Density-matrix bounds for the 2-fluoroallyl radical (C₃H₄F) as the C2–F bond stretches, (7e, 6o)

The model geometry is planar C2v, with these bond lengths in Å: C1–C2, C2–C3 1.38; C2–F 1.34; C1–H1, C3–H4 1.09; C1–H2, C3–H3 1.08. Angles: C3–C2–C1 126°, H1–C1–C2 121°, H2–C1–C2 120°. Dihedral: C3–C2–C1–H1 180°. From there C2–F is set to r = 1.1, 1.34, 1.6, 1.9, 2.3, 2.7 and 3.4 Å, the pieces moving rigidly. At each point H is the Coulomb Hamiltonian of 7 electrons in the 6 natural orbitals of a ²A₂ CASSCF/6-31G solution, with 12 inner orbitals (7 a₁, 5 b₂) kept full. This finite model is defined by its integrals in double precision, and its lower bounds say nothing about the continuum.

Orbitals at 1.34 Å (C2v labels; main atomic weights):
1 (b₁): F 2pπ
2 (a₁): σ(C2–F); F 2p 71%, C2 2p 22%
3 (b₁): π(C–C); C1/C3 2p 53%, C2 2p 44%
4 (a₂): nonbonding π; C1/C3 2p 99%
5 (b₁): π*(C–C); C2 2p 49%, C1/C3 2p 47%
6 (a₁): σ*(C2–F); C2 2p 41%, F 2p 22%, non-valence 10%

E(r) is H's lowest doublet eigenvalue, in millihartree (mEh) from −215.225 hartree. The correlation energy will mean its depth below Φ, the high-spin determinant of these orbitals with most weight in that state. How do the lower bounds hold up along this path, and what do they prove about its shape?

Energy bounds are rounded outwards (lower ones down, upper ones up). The gaps and percentages that follow come from the printed numbers.

⟨H⟩ is linear in the one- and two-electron density matrices (the moments), so its minimum under conditions that every state obeys is a lower bound, here certified in interval arithmetic. The minimizing moments are called the optimum. With annihilators a, occupations n = a†a and their total N, ⟨B†B⟩ ≥ 0 for any linear combination B of monomials aa (D), a†a† (Q) or a†a (G). For aaa (T1) or a†aa (T2), the three-electron terms cancel in ⟨B†B + BB†⟩ ≥ 0. With S_z = S = 1/2, the sum rules are ⟨X(N↑ − 4)⟩ = ⟨X(N↓ − 3)⟩ = ⟨XS₊⟩ = 0 for X = 1 or a†a.

Full CI gives the trial state Ψ (²A₂), which is numerically exact, so the gaps below are the lower bounds' own slack.
r | natural occupations | weight of Φ | correlation energy | E ≤
1.1 Å | 2.00 1.99 1.91 1.00 0.10 0.01 | 0.92 | 66.5 | 37.193
1.34 Å | 2.00 1.97 1.90 1.00 0.10 0.03 | 0.91 | 76.5 | −76.762
1.6 Å | 2.00 1.94 1.90 1.00 0.11 0.06 | 0.89 | 88.7 | −64.306
1.9 Å | 2.00 1.89 1.87 1.00 0.13 0.11 | 0.85 | 110 | −17.867
2.3 Å | 2.00 1.89 1.66 1.00 0.34 0.11 | 0.76 | 159 | 30.888
2.7 Å | 2.00 1.88 1.36 1.00 0.64 0.12 | 0.59 | 226 | 52.693
3.4 Å | 2.00 1.88 1.03 1.00 0.97 0.12 | 0.15 | 323 | 57.423
At 2.7 Å and 3.4 Å, Φ is a poor reference. It may lie well above the Hartree–Fock determinant, which would make the relative gaps there look smaller.

Lower bounds, with each gap as a share of the correlation energy:
r | DQ | DQG | DQG+T1 | DQG+T1+T2
1.1 Å | −20.2 (86%) | 35.946 (1.9%) | 36.889 (0.46%) | 37.171 (0.033%)
1.34 Å | −141.6 (85%) | −78.626 (2.4%) | −77.206 (0.58%) | −76.792 (0.039%)
1.6 Å | −139.1 (84%) | −67.02 (3.1%) | −64.878 (0.64%) | −64.343 (0.042%)
1.9 Å | −114.7 (88%) | −21.53 (3.3%) | −18.739 (0.79%) | −17.919 (0.047%)
2.3 Å | −112.1 (90%) | 26.29 (2.9%) | 29.278 (1.0%) | 30.800 (0.055%)
2.7 Å | −114.6 (74%) | 47.33 (2.4%) | 50.65 (0.90%) | 52.602 (0.040%)
3.4 Å | −142.5 (62%) | 53.64 (1.2%) | 56.878 (0.17%) | 57.418 (0.0015%)
mean seconds | 0.1 | 0.3 | 0.5 | 2.5

Next is the DQG optimum, uncertified. An eigenvalue is the least value of a condition's mean square over B with coefficients of norm 1 (– if above −10⁻⁵). At 3.4 Å another doublet is so close that the optimum may resemble a mixture of states.
r | DQG gap | largest difference from Ψ's occupations | T1 eigenvalue | T2 eigenvalue | gap closed by T1
1.1 Å | 1.247 | 0.0010 | −0.0011 | −0.0016 | 76%
1.34 Å | 1.864 | 0.0019 | −0.0028 | −0.0041 | 76%
1.6 Å | 2.714 | 0.0042 | −0.0058 | −0.0091 | 79%
1.9 Å | 3.663 | 0.0088 | −0.0088 | −0.017 | 76%
2.3 Å | 4.598 | 0.012 | −0.013 | −0.023 | 65%
2.7 Å | 5.363 | 0.039 | −0.020 | −0.027 | 62%
3.4 Å | 3.783 | 0.041 | −0.030 | −0.046 | 86%

At 1.34 Å, Ψ has the leading weights |222100⟩ 0.906, |221110⟩ 0.058, |220120⟩ 0.020 (digits are occupations of that point's natural orbitals, in order). The DQG optimum violates T1, for example on orbitals 2 [σ(C2–F)], 3 [π(C–C)], 5 [π*(C–C)] and 6 [σ*(C2–F)]. Take B₁ = a₅↓a₂↓a₂↑ and B₂ = a₆↓a₃↑a₂↓ (braces are anticommutators).
rounded mean of | Ψ | DQG
{B₁†, B₁} = n₂↑n₂↓n₅↓ + (1−n₂↑)(1−n₂↓)(1−n₅↓) = 1 − n₂↑ − n₂↓ − n₅↓ + n₂↑n₂↓ + n₂↑n₅↓ + n₂↓n₅↓ | 0.0403 | 0.0385
{B₂†, B₂} = n₂↓n₃↑n₆↓ + (1−n₂↓)(1−n₃↑)(1−n₆↓) | 0.0004 | −0.0003
{B₁†, B₂} = −[n₂↓ + (1−n₂↓)]a†₂↑a†₅↓a₆↓a₃↑ = −a†₂↑a†₅↓a₆↓a₃↑ | −0.0027 | −0.0057
The last column's −0.0003 for B₂ is already impossible, and the cross term makes it worse. For B = B₁ + 4B₂, ⟨B†B + BB†⟩ = 0.0385 − 16×0.0003 − 8×0.0057 = −0.0119, against 0.0251 in Ψ. Alone, this 2×2 block gives E ≥ −78.557, closing 3.7% of the gap.

That optimum also violates T2, for example on orbitals 4 [nonbonding π] and 6 [σ*(C2–F)]. For B = a†₆↑a₄↓a₄↑, {B†, B} = n₄↑n₄↓(1−n₆↑) + (1−n₄↑)(1−n₄↓)n₆↑ = n₆↑ + n₄↑n₄↓ − n₄↑n₆↑ − n₄↓n₆↑ has the rounded mean 0.0000 in Ψ, but −0.0009 in that optimum. Alone, this inequality gives E ≥ −78.619, closing 0.4% of the gap.

At 2.7 Å, where the DQG gap is largest in mEh, Ψ has the leading weights |222100⟩ 0.593, |220120⟩ 0.259, |221110⟩ 0.056. The DQG optimum violates T1, for example on orbitals 3 [σ(C2–F)] and 5 [σ*(C2–F)]. For B = a₅↓a₅↑a₃↓, {B†, B} = n₃↓n₅↑n₅↓ + (1−n₃↓)(1−n₅↑)(1−n₅↓) = 1 − n₃↓ − n₅↑ − n₅↓ + n₃↓n₅↑ + n₃↓n₅↓ + n₅↑n₅↓ has the rounded mean 0.000 in Ψ, but −0.016 in that optimum. Alone, this inequality gives E ≥ 47.49, closing 3.0% of the gap.

That optimum also violates T2, for example on orbitals 4 [nonbonding π] and 5 [σ*(C2–F)]. For B = a†₅↓a₄↓a₄↑, {B†, B} = n₄↑n₄↓(1−n₅↓) + (1−n₄↑)(1−n₄↓)n₅↓ = n₅↓ + n₄↑n₄↓ − n₄↑n₅↓ − n₄↓n₅↓ has the rounded mean 0.000 in Ψ, but −0.018 in that optimum. Alone, this inequality gives E ≥ 47.42, closing 1.7% of the gap.

At 3.4 Å, Ψ has the leading weights |221110⟩ 0.631, |222100⟩ 0.150, |220120⟩ 0.122. The DQG optimum violates T1, for example on orbitals 2 [π(C–C)], 4 [nonbonding π] and 6 [π*(C–C)]. Take B₁ = a₆↓a₄↑a₂↓ and B₂ = a₆↓a₄↓a₂↑.
rounded mean of | Ψ | DQG
{B₁†, B₁} = n₂↓n₄↑n₆↓ + (1−n₂↓)(1−n₄↑)(1−n₆↓) = 1 − n₂↓ − n₄↑ − n₆↓ + n₂↓n₄↑ + n₂↓n₆↓ + n₄↑n₆↓ | 0.049 | 0.017
{B₂†, B₂} = n₂↑n₄↓n₆↓ + (1−n₂↑)(1−n₄↓)(1−n₆↓) | 0.012 | 0.005
{B₁†, B₂} = [n₆↓ + (1−n₆↓)]a†₂↓a†₄↑a₄↓a₂↑ = a†₂↓a†₄↑a₄↓a₂↑ | −0.024 | −0.030
In the last column the cross term's size exceeds the Cauchy–Schwarz limit √(0.017×0.005) = 0.009. For B = B₁ + B₂, ⟨B†B + BB†⟩ = 0.017 + 0.005 − 2×0.030 = −0.038, against 0.013 in Ψ. Alone, this 2×2 block, the better of two tried, gives E ≥ 54.29, closing 17% of the gap.

One point's lower bound and another's upper bound enclose E(3.4 Å) − E(1.34 Å), which the trial energies put at 134.185.
conditions | at least | at most | width over that
DQG | 53.64 − (−76.762) = 130.402 | 57.423 − (−78.626) = 136.049 | 4.2%
DQG+T1 | 56.878 − (−76.762) = 133.64 | 57.423 − (−77.206) = 134.629 | 0.74%
DQG+T1+T2 | 57.418 − (−76.762) = 134.18 | 57.423 − (−76.792) = 134.215 | 0.026%
DQG proves that 1.34 Å is the lowest of these points in this orbital space, whereas DQ cannot rule out 1.6 Å, 1.9 Å, 2.3 Å, 2.7 Å or 3.4 Å.